Casimir bounds for Cu₁₂ as a cubane inside an eight-membered ring

All 12 sites are Cu²⁺ (s = 1/2). H = Σ J Sᵢ·Sⱼ over 26 bonds (model values, cm⁻¹):
J = 100 on 1–6, 1–12, 2–6, 2–8, 3–8, 3–10, 4–10, 4–12, 5–6, 5–12, 8–9, 9–10
J = 40 on 1–3
J = −10 on 1–2, 1–4, 1–5, 2–3, 2–4, 2–7, 3–4, 3–9, 4–11, 6–7, 7–8, 10–11, 11–12
Bound E₀, the lowest of its 4096 energies, by splitting H into solvable pieces.

Bounds are rounded outwards (lower ones down, upper ones up). Gaps, the slack and its shares come from the printed numbers.

If H is a sum of pieces, E₀ is at least the sum of their lowest eigenvalues. S(A) sums the spins on the sites A, so S(A)² = Σ s(s+1) + 2Σ Sᵢ·Sⱼ. Two such spins of sizes a and b, coupled to c (written a ⊗ b → c), have S(A)·S(B) = [c(c+1) − a(a+1) − b(b+1)]/2. Images are under the 4 symmetries generated by (1 3)(5 9)(6 8)(10 12) and (1 3)(2 4)(5 9)(6 10)(7 11)(8 12).

Minimizing each bond, E₀ ≥ −13×10×(1/2)×(1/2) − 40×(1/2)×(1/2 + 1) − 12×100×(1/2)×(1/2 + 1) = −962.5. That would need S₁·S(3,6,12) = −3×0.75 = −2.25, below its minimum −1.25.

A star is a site with some of its neighbours. A linear program shares the couplings among stars:
  100 S₆·S(1,2,5) ≥ −100×(1/2)×(3/2 + 1) = −125; likewise S₈·S(2,3,9), S₁₀·S(3,4,9) and S₁₂·S(1,4,5)
  −10 S₁·S₂ ≥ −10×(1/2)×(1/2) = −2.5; likewise S₁·S₄, S₂·S₃ and S₃·S₄
  40 S₁·S₃ ≥ −40×(1/2)×(1/2 + 1) = −30
  −10 S₁·S₅ ≥ −10×(1/2)×(1/2) = −2.5; likewise S₃·S₉
  −10 S₂·S₄ ≥ −10×(1/2)×(1/2) = −2.5
  −10 S₂·S₇ ≥ −10×(1/2)×(1/2) = −2.5; likewise S₄·S₁₁
  −10 S₆·S₇ ≥ −10×(1/2)×(1/2) = −2.5; likewise S₇·S₈, S₁₀·S₁₁ and S₁₁·S₁₂
So E₀ ≥ −4×125 − 4×2.5 − 30 − 2×2.5 − 2.5 − 2×2.5 − 4×2.5 = −562.5. Triangles and tetrahedra such as S(1,2,3,4)² gain nothing. Bicliques such as S(1,2)·S(3,4,6) gain nothing.

S(A)², S(B)² and S(A)·S(B) commute, so mixed pieces are solvable too, bonded or not:
  −40 S(1,3)·S(2,4) + 20 S(1,3)² is least at 1 ⊗ 1 → 2: −40×1 + 20×2 = 0
  96.6 S₆·S(1,2,5) + 15 S(1,2,5)² is least at 1/2 ⊗ 3/2 → 1: 96.6×(−1.25) + 15×3.75 = −64.5 [4 images]
  −10 S₇·S(2,6,8) + 1.7 S(2,6,8)² is least at 1/2 ⊗ 1/2 → 1: −10×0.25 + 1.7×0.75 = −1.225 [2 images]
  3.4 S₆·S(1,5) ≥ −3.4×(1/2)×(1 + 1) = −3.4; likewise S₈·S(3,9), S₁₀·S(3,9) and S₁₂·S(1,5)
  −70 S₁·S₅ ≥ −70×(1/2)×(1/2) = −17.5; likewise S₃·S₉
  −10 S₂·S₄ ≥ −10×(1/2)×(1/2) = −2.5
  −30 S₂·S₅ ≥ −30×(1/2)×(1/2) = −7.5; likewise S₂·S₉, S₄·S₅ and S₄·S₉
  −3.4 S₆·S₈ ≥ −3.4×(1/2)×(1/2) = −0.85; likewise S₁₀·S₁₂
Pairs in several pieces get their full J: 30 − 40 = −10 on 1–2; 2×30 − 70 = −10 on 1–5; 96.6 + 3.4 = 100 on 1–6, 2–6, 5–6; 30 − 30 = 0 on 2–5; 3.4 − 3.4 = 0 on 6–8 (and pairs equivalent by symmetry). Subtract the squares' s(s+1) terms, 230.2×0.75 = 172.65. So E₀ ≥ −4×64.5 − 2×1.225 − 4×3.4 − 2×17.5 − 2.5 − 4×7.5 − 2×0.85 − 172.65 = −515.9.

Any state's mean energy bounds E₀ from above. A collinear state with 6, 7, 8, 10, 11, 12 down frustrates 1–3, 2–7, 4–11 and gives −12×25 − 11×2.5 + 2×2.5 + 10 = −312.5. In a coupled state Sᵢ acts as gᵢS(A) (projection theorem), with g = 1 at first. Joining A to B adds the energy K times the product S(A)·S(B), where K = Σ J gᵢgⱼ over the bonds between them:
  Align S(1,5) to 1: g = 1/2, inner bonds −10×0.25 = −2.5.
  Align S(2,4) to 1: g = 1/2, inner bonds −10×0.25 = −2.5.
  Align S(3,9) to 1: g = 1/2, inner bonds −10×0.25 = −2.5.
  Align S(6,11,12) to 3/2: g = 1/3, inner bonds −10×0.25 = −2.5.
  Align S(7,8,10) to 3/2: g = 1/3, inner bonds −10×0.25 = −2.5.
  S(3,9) with S(7,8,10), 1 ⊗ 3/2 → 1/2: product (0.75 − 2 − 3.75)/2 = −2.5, K = 4×100×(1/3)×(1/2) = 200/3, energy −500/3; g scales by (2 − 2.5)/0.75 = −2/3 and 5/3.
  S(2,4) with S(3,7,8,9,10), 1 ⊗ 1/2 → 1/2: product (0.75 − 2 − 0.75)/2 = −1, K = −2×10×(−1/3)×(1/2) − 10×(1/2)×(5/9) + 2×100×(1/2)×(5/9) = 505/9, energy −505/9; g scales by (2 − 1)/0.75 = 4/3 and −1/3.
  S(2,3,4,7,8,9,10) with S(6,11,12), 1/2 ⊗ 3/2 → 1: product (2 − 0.75 − 3.75)/2 = −1.25, K = 2×100×(1/3)×(2/3) − 10×(1/3)×(2/3) − 2×10×(−5/27)×(1/3) = 3520/81, energy −4400/81; g scales by (0.75 − 1.25)/2 = −1/4 and 5/4.
  S(1,5) with S(2,3,4,6…12), 1 ⊗ 1 → 0: product (0 − 2 − 2)/2 = −2, K = −2×10×(−1/6)×(1/2) + 40×(−1/36)×(1/2) + 4×100×(5/12)×(1/2) = 760/9, energy −1520/9.
So E₀ ≤ −5×2.5 − 500/3 − 505/9 − 4400/81 − 1520/9 < −458.48, with S = 0.

method | certified E₀ | relative gap to −492.14
26 bonds | ≥ −962.50 | 95.6%
+ 288 stars | ≥ −562.50 | 14%
+ 17 triangles and tetrahedra | ≥ −562.50 | 14%
+ 27 bicliques | ≥ −562.50 | 14%
20 pieces as above | ≥ −515.90 | 4.8%
best mixed pieces found on pairs, ≤ 6 connected sites, stars or bicliques (0.3 s) | ≥ −515.56 | 4.8%
SDP, ⟨O†O⟩ ≥ 0 for O linear in the spins (23 moments, <0.1 s) | ≥ −937.51 | 90%
SDP, O quadratic (428 moments, 0.4 s) | ≥ −495.54 | 0.69%
collinear | ≤ −312.50 | 37%
coupled | ≤ −458.48 | 6.8%
diagonalization (blocks ≤ 297, <0.1 s) | −492.15 to −492.14 | 0

Uncertified ⟨Sᵢ·Sⱼ⟩, averaged over images, in the ground state (coupled state in brackets): 0.198 (0.167) on 1–2, 0.117 (0.028) on 1–3, 0.250 (0.250) on 1–5, −0.424 (−0.417) on 1–6, 0.187 (0.250) on 2–4, −0.357 (−0.278) on 2–6, −0.301 (−0.278) on 2–7, −0.419 (−0.417) on 5–6, 0.200 (0.164) on 6–7. The last split's slack, −492.14 + 515.9 = 23.76, divides among its pieces by how far their means in that state (from unrounded correlations) exceed their minima:
piece | mean | minimum | share with images
96.6 S₆·S(1,2,5) + 15 S(1,2,5)² | −62.65 | −64.5 | 31%
−30 S₂·S₅ | −6.08 | −7.5 | 24%
−10 S₇·S(2,6,8) + 1.7 S(2,6,8)² | 0.85 | −1.225 | 17%
−40 S(1,3)·S(2,4) + 20 S(1,3)² | 2.9 | 0 | 12%
3.4 S₆·S(1,5) | −2.87 | −3.4 | 9%
−3.4 S₆·S₈ | −0.44 | −0.85 | 3%
−10 S₂·S₄ | −1.87 | −2.5 | 3%
−70 S₁·S₅ | −17.48 | −17.5 | <0.5%
Rounding makes the shares total 99%.

Diagonalization finds S = 0 for the ground state. It puts other total spins, led by 1, above −491.49, so at least 0.65 cm⁻¹ higher.